The transverse-field Ising model on a polyhedron of 6 triangles and 2 quadrilaterals, at Γ = 4

With Pauli matrices on 7 sites, H = C − Γ Σ Xᵢ and C = Σ J ZᵢZⱼ over 13 bonds:
J = 1 on 1–2, 1–4, 1–5, 2–3, 2–5, 2–7, 3–4, 3–7, 4–5, 4–6, 5–6, 5–7, 6–7
Bound the lowest energy E₀.

Bounds are rounded outwards (lower ones down, upper ones up), and the values g(b) are rounded down before they are summed. Errors come from the printed bounds.

C is least, −7, in 2 configurations, such as {1,3,5,6} down, which frustrates 1–5, 2–7, 5–6. So −7 − 7×4 = −35 ≤ E₀ ≤ −28, the energy with every X = 1. Give each site half of its bonds' energy, of size at most ½Σ|J|. Xᵢ anticommutes with that, so E₀ ≥ −3×√(4² + 1.5²) − 3×√(4² + 2²) − √(4² + 2.5²) ≥ −30.950.

No off-diagonal element is positive, so E₀ ≥ min Hψ/ψ over configurations, for any ψ > 0 (Barta). Take ψ = r^(C/2) with r = 0.8942. If flipping site i raises C by 2bᵢ, then Hψ/ψ = Σ g(bᵢ) with g(b) = −b/2 − 4×0.8942ᵇ, which is at least −4.787 at b = 5, −4.558 at 4, −4.36 at 3, −4.199 at 2, −4.077 at 1, −4 at 0, −3.974 at −1, −4.003 at −2, −4.095 at −3, −4.257 at −4, −4.497 at −5. The worst configuration at each value of C:
C | configurations | down spins of the worst | Hψ/ψ
−7 | 2 | {1,3,5,6} | g(4) + g(3) + 2g(2) + 3g(1) ≥ −29.547
−5 | 14 | {1,3,6} | 3g(3) + g(2) + 2g(0) + g(−1) ≥ −29.253
−3 | 24 | {2,4} | 2g(4) + 2g(1) + 2g(−1) + g(−2) ≥ −29.221
−1 | 26 | {2,6} | g(4) + g(3) + g(0) + 3g(−1) + g(−2) ≥ −28.843
1 | 30 | {1,3} | 2g(3) + 2g(0) + g(−2) + 2g(−3) ≥ −28.913
3 | 18 | {5} | g(5) + 2g(−1) + 3g(−2) + g(−3) ≥ −28.839
5 | 6 | {4} | g(4) + 3g(−1) + g(−3) + 2g(−4) ≥ −29.089
7 | 6 | {3} | g(3) + 3g(−2) + 2g(−3) + g(−5) ≥ −29.056
13 | 2 | {} | 3g(−3) + 3g(−4) + g(−5) ≥ −29.553
So Barta's bound is E₀ ≥ −29.553.

The eigenvector certifies −28.71626 ≤ E₀ ≤ −28.71625. It has mean X ≈ 0.98, and weight ≈ 0.036 on the 2 minima of C. Optimized Barta and Rayleigh bounds, with sizes counted after symmetry, and errors from that upper end relative to the 0.71625 that it gains below −28:
  log ψ ∝ C (1 parameter): −29.546 (116%) and −28.7089 (1.0%)
  a weight per bond (8 parameters): −29.142 (59%) and −28.7104 (0.82%)
  + ZᵢZⱼ at distance 2 (13 parameters): −28.749 (4.6%) and −28.71622 (<0.01%)
  + any function of each bᵢ (22 parameters): −28.7223 (0.84%) and −28.71624 (<0.01%)
Minimizing ⟨H⟩ subject only to ⟨O†O⟩ ≥ 0 needs no enumeration. It gives −28.729 (1.8%; 44 moments) with O spanned by 1 and single Paulis, −28.729 (1.8%; 97 moments) with bond ZZ too and −28.71628 (<0.01%; 522 moments, 0.2 s) with all bond strings.

The two simple lower bounds at other fields, each retuned, with wC shared out among the sites and the rest bounded by C's minimum:
Γ | w | anticommutation ≥ | r | Barta ≥ | E₀ ≤
0.25 | 0.1 | −8.49 | 0.53 | −7.60 | −7.14
1 | 0.35 | −12.93 | 0.724 | −10.88 | −9.44
3 | 1 | −24.79 | 0.8665 | −22.95 | −21.92
10 | 1 | −71.24 | 0.9532 | −70.69 | −70.30